¹⁰⁴Sn in the d5/2–g7/2–s1/2–d3/2–h11/2 shell model with a Gaussian force

¹⁰⁴Sn is modelled as four neutrons outside an inert ¹⁰⁰Sn core, in the finite basis of the orbits 1d5/2, 0g7/2, 2s1/2, 1d3/2 and 0h11/2 at ε = 0, 0.2, 2.4, 2.6 and 3 MeV. They interact only through the force v exp(−r₁₂²/(0.8 b)²), for oscillator orbitals of length b, with v = −32 MeV in spin singlets and 0 MeV in triplets. Bound the ground-state energy E, the lowest of 2,894 levels.

Bounds are rounded outwards (lower ones down, upper ones up). Gaps come from the printed numbers, and each set of other percentages is rounded to sum to 100%, counting any unlisted rest.

Some diagonal elements of the interaction V, in MeV:
d5/2–d5/2, J = 0, 2, 4: −1.05, −0.34, −0.17
d5/2–g7/2, J = 1…6: 0, −0.06, −0.03, −0.13, −0.05, −0.46
d5/2–s1/2, J = 2, 3: −0.58, 0
g7/2–g7/2, J = 0, 2, 4, 6: −1.04, −0.40, −0.19, −0.10
g7/2–s1/2, J = 3, 4: 0, −0.25
s1/2–s1/2, J = 0: −1.03
Between J = 0 pairs in d5/2, g7/2, s1/2, d3/2, h11/2, V ≈ [−1.05, −0.42, −0.40, −0.86, −0.52; −0.42, −1.04, −0.19, −0.35, −1.01; −0.40, −0.19, −1.03, −0.33, −0.24; −0.86, −0.35, −0.33, −0.70, −0.42; −0.52, −1.01, −0.24, −0.42, −1.14].

Average over all determinants of (d5/2)⁴. Pair counts times means of the unrounded V are 6·(−0.288) for d5/2–d5/2. With Σε = 0, this centroid gives E ≤ −1.72.

H is the sum over 6 pairs of V + (ε₁ + ε₂)/3, whose lowest eigenvalues are at least −2.232 (J = 0⁺), −0.956 (J = 2⁺), −0.695 (J = 0⁺) and −0.539 (J = 4⁺). So E ≥ 6·(−2.232) ≥ −13.40. By Yang's bound one pair state holds at most 4·30/(2·32) = 15/8 pairs, so filling the multiplets gives E ≥ (15/8)·(−2.232) + (33/8)·(−0.956) ≥ −8.13.

Minimizing ⟨H⟩ over two-body density matrices that obey necessary conditions gives a lower bound. Coupled to good angular momentum, the matrix has 160 entries. D, Q and G require ⟨O†O⟩ ≥ 0 for O = aa, a†a† and a†a, and T1 and T2 require ⟨O†O + OO†⟩ ≥ 0 for a†a†a† and a†a†a, in blocks labelled by the rank and parity of O. Where a row's optimum clearly violates a block not yet imposed, one is named.
conditions | blocks, largest size | E ≥ | gap | violated eigenvalue | time
D | 17, 9 | −13.391 | 495% | G(1⁺): −0.55 | 40 ms
DQ | 34, 9 | −13.391 | 495% | G(1⁺): −0.55 | 90 ms
DG | 37, 14 | −3.766 | 4.3% | T2(5/2⁺): −0.028 | 0.2 s
DQG | 54, 14 | −3.766 | 4.3% | T2(5/2⁺): −0.028 | 0.2 s
+T1 | 81, 37 | −3.766 | 4.3% | T2(5/2⁺): −0.028 | 1 s
+T2 | 112, 118 | −3.704 | 1.1% | – | 16 s
From above, Hartree–Fock (0.1 s) gives −2.059, seniority 0 (14 states, 20 ms) gives −3.667 and diagonalization in the better parity sector (1,504 states, 40 ms) gives −3.682. So −3.704 ≤ E ≤ −3.682 MeV, with the lower bound from the +T2 row, whose own certificate isn't printed. Gaps to that upper bound are shares of 1.962 MeV, the trial state's gain below the centroid.

In the trial state, the DQG certificate's squares make up its gap of 0.084 MeV (D 75%, G 25%). Of its 20 G blocks, these matter most. Listed, from unrounded values, are the lowest eigenvalue at the DQ optimum, the MeV lost if the block is dropped, its squares' value in the trial state, and the main transitions in its leading square.
block | eigenvalue | loss | value | transitions
(1⁺) | −0.55 | 1.0 | 0.01 | 71% h11/2→h11/2, 12% d3/2→d5/2, 9% d5/2→d5/2
(3⁺) | −0.55 | 0.23 | 0.01 | 46% h11/2→h11/2, 21% s1/2→d5/2, 20% d5/2→d5/2
(2⁺) | −0.43 | 0.027 | 0.003 | 34% d3/2→d5/2, 21% d3/2→g7/2, 15% g7/2→d5/2
(2⁻) | −0.15 | 0.016 | <0.001 | 96% h11/2→g7/2, 4% g7/2→h11/2
(3⁻) | −0.18 | 0.0098 | <0.001 | 65% h11/2→d5/2, 32% h11/2→g7/2
(5⁺) | −0.55 | 0.0074 | 0.001 | 97% h11/2→h11/2
(4⁻) | −0.18 | 0.0065 | <0.001 | 40% h11/2→d3/2, 37% h11/2→g7/2, 15% d3/2→h11/2
(4⁺) | −0.43 | 0.0064 | 0.002 | 36% s1/2→g7/2, 27% d3/2→g7/2, 14% d3/2→d5/2

The orbits' occupations (uncertified), and the number of pairs in the fullest J = 0 state, with I the total spin:
optimum | d5/2 | g7/2 | s1/2 | d3/2 | h11/2 | pairs | ⟨I²⟩
DQ | 1.65 | 1.35 | 0.16 | 0.35 | 0.50 | 6.00 | −109.7
DQG | 2.27 | 1.48 | 0.04 | 0.10 | 0.11 | 1.67 | 0.0
+T1 | 2.27 | 1.48 | 0.04 | 0.10 | 0.11 | 1.67 | 0.0
+T2 | 2.37 | 1.40 | 0.04 | 0.10 | 0.11 | 1.68 | 0.1
Hartree–Fock | 3.97 | 0.003 | 0.01 | 0.01 | 0 | 0.66 | 5.1
seniority 0 | 2.38 | 1.39 | 0.04 | 0.10 | 0.11 | 1.70 | 0
diagonalization | 2.37 | 1.39 | 0.04 | 0.10 | 0.10 | 1.69 | 0

Neighbouring nuclei, with the same H, have these two lower bounds and upper bound:
nucleus | DQG | +T2 | E ≤
¹⁰²Sn | −1.68 | −1.68 | −1.67
¹⁰³Sn | −2.67 | −2.65 | −1.81
¹⁰⁴Sn | −3.77 | −3.71 | −3.68
¹⁰⁵Sn | −4.96 | −4.85 | −3.96
¹⁰⁶Sn | −6.25 | −6.08 | −6.01
Removing a neutron from ¹⁰⁴Sn changes E by 1.03 to 1.90 MeV. E(¹⁰³Sn) + E(¹⁰⁵Sn) − 2E(¹⁰⁴Sn) is between −0.14 and 1.65, which leaves its sign open.